Sturmian bounds for H₁₃¹²⁺ as a 13-gon

Nuclei 1–13, each of charge 1, are fixed in order around a regular 13-gon of side 1.2 about the origin of the xy plane, with 1 on the x axis. An electron in ℝ³, at distances r₁, …, r₁₃ from them, has H = −½Δ − 1/r₁ − … − 1/r₁₃ in atomic units. We enclose its ground energy E.

Bounds are rounded outwards (lower ones down, upper ones up). Gaps come from the printed bounds.

The point group D₁₃h makes all 13 sites equivalent. The table gives the distances Rᵢⱼ, the potential of the other charges Zⱼ, and ⟨H⟩ (rounded up) in each nucleus's own 1s orbital. Distances, overlaps and matrices are shown rounded, but used unrounded.
site | to 1–13 | Σ Zⱼ/Rᵢⱼ | 1s energy
1 | 1.2 (×2), 2.33 (×2), 3.33 (×2), 4.13 (×2), 4.69 (×2), 4.98 (×2) | 4.44 | −4.57
Site 1 gives E ≤ −4.57, and merging all 13 units of charge gives E ≥ −84.5.

In the inner product of −½Δ + k²/2, k/rᵢ = Σₙ Pᵢₙ/n, where Pᵢₙ projects on the n² Sturmians of shell n about site i (hydrogen orbitals, all with exponent k). So H ≥ −k²/2 exactly when K = Σ ZᵢPᵢₙ/n is at most k (Birman–Schwinger). Past shell N, replacing 1/n by 1/(N+1) raises K and gives a lower bound on E, while replacing it by 0 gives an upper bound. As Σₙ Pᵢₙ = 1, either leaves a finite matrix.

For N = 1, K ≤ 6.5 + ½Σ ZᵢPᵢ₁, and that sum's nonzero eigenvalues are those of Mᵢⱼ = S(Rᵢⱼ)Zⱼ, with the overlap S(R) = (1+kR)e^(−kR). For a positive v, the top one lies between the least and greatest (Mv)ᵢ/vᵢ (Collatz–Wielandt). At k = 7.1, S(1.2) = 0.0019 and the rest are under 0.0005. Each row sums to 1 + 2×0.0019 + …, which unrounded is at most 1.004. So K ≤ 6.5 + 1.004/2 ≤ 7.1, and E ≥ −25.205.
For the upper bound, K ≥ Σ ZᵢPᵢ₁. At k = 1.85, S(1.2) = 0.350, S(2.33) = 0.071, S(3.33) = 0.015, S(4.13) = 0.0042, S(4.69) = 0.0017 and S(4.98) = 0.0010. Each row sums to 1 + 2×0.350 + 2×0.071 + 2×0.015 + 2×0.0042 + 2×0.0017 + 2×0.0010, which unrounded is at least 1.886. So K reaches 1.886 ≥ 1.85, and E ≤ −1.71125.

For N = 2, K ≤ 13/3 + Σ Zᵢ(2Pᵢ₁/3 + Pᵢ₂/6). The ground state is positive, hence symmetric, which leaves 3 functions: the 1s, the 2s and the 2p that points away from the centroid, each summed over equivalent sites and divided by the root of their number. With w = kR, overlaps along a bond are e^(−w) times −2w²/3 (1s, 2s), 1+w−2w²/3+w³/3 (2s, 2s), 2w(1+w)/3 (1s, facing 2p), w(1+w−w²)/3 (2s, facing 2p), 1+w−w³/3 (parallel 2pσ) and 1+w+w²/3 (2pπ). At k = 5.1, let G be the Gram matrix, and d be 5.1 − 13/3 divided by 2Zᵢ/3 or Zᵢ/6. Then G ≤ diag(d) proves K ≤ k.
G | 1s | 2s | 2p | d
1s | 1.031 | −0.111 | −0.031 | 1.15
2s | −0.111 | 1.264 | 0.068 | 4.6
2p | −0.031 | 0.068 | 1.101 | 4.6
diag(d) − G has the positive pivots 0.119, 3.23 and 3.49, so E ≥ −13.005.

More shells, with k tuned, give these bounds in interval arithmetic. Only functions invariant under D₁₃h are needed, as the ground state is positive.
N | functions | tail 13/(N+1) | lower | upper | gap/(−E) | time
1 | 1 | 13/2 | −24.6 | −1.7 | 435% | 10 ms
2 | 3 | 13/3 | −12.7 | −2.4 | 196% | 10 ms
3 | 7 | 13/4 | −8.53 | −3.03 | 104% | 10 ms
4 | 13 | 13/5 | −6.86 | −3.59 | 62% | 10 ms
6 | 34 | 13/7 | −5.63 | −4.57 | 20% | 20 ms
8 | 70 | 13/9 | −5.35 | −5.02 | 6.3% | 20 ms
12 | 203 | 1 | −5.280 | −5.241 | 0.74% | 90 ms
16 | 444 | 13/17 | −5.273 | −5.260 | 0.25% | 0.4 s
20 | 825 | 13/21 | −5.2704 | −5.2645 | 0.11% | 1.5 s
From N = 12 to 20 the gap falls like N^−3.7. The upper bound passes site 1's −4.57 by N = 8. An uncertified Ritz calculation in 595 Gaussians gives −5.2681.

A cut only misprices the weight beyond it. Here, uncertified, are the N = 20 trial state's weights ⟨Pᵢₙ⟩ in percent, the Gaussians' ⟨1/rᵢ⟩ = −∂E/∂Zᵢ, and the same derivative of the N = 2 lower bound.
site | n=1 | 2 | 3 | 4 | 5 | 6 | 7 | 8 | 9 | n>9 | ⟨1/rᵢ⟩ | at N=2
1 | 5.2 | 8.7 | 10.3 | 10.8 | 11.1 | 12.4 | 12.8 | 11.6 | 8.3 | 8.8 | 0.460 | 1.89
So ⟨−½Δ⟩ ≈ −5.268 + 13×0.460 ≈ 0.71.

Multiplying every length by t, at N = 20, with the nuclear repulsion U ≥ 28.85/t:
t | E | gap/(−E) | E + U at least
0.25 | [−16.8582, −16.8567] | 0.0089% | 98.5
0.5 | [−9.5521, −9.5497] | 0.025% | 48.1
0.75 | [−6.7548, −6.7510] | 0.056% | 31.7
1 | [−5.2704, −5.2645] | 0.11% | 23.5
1.25 | [−4.3483, −4.3398] | 0.20% | 18.7
1.5 | [−3.720, −3.707] | 0.35% | 15.5
2 | [−2.915, −2.893] | 0.76% | 11.5
E rises with t (Lieb–Simon), so each row's lower bound holds out to the next, starting from −84.5 at t = 0. That keeps E + U above hydrogen's −0.5 for all t ≤ 2.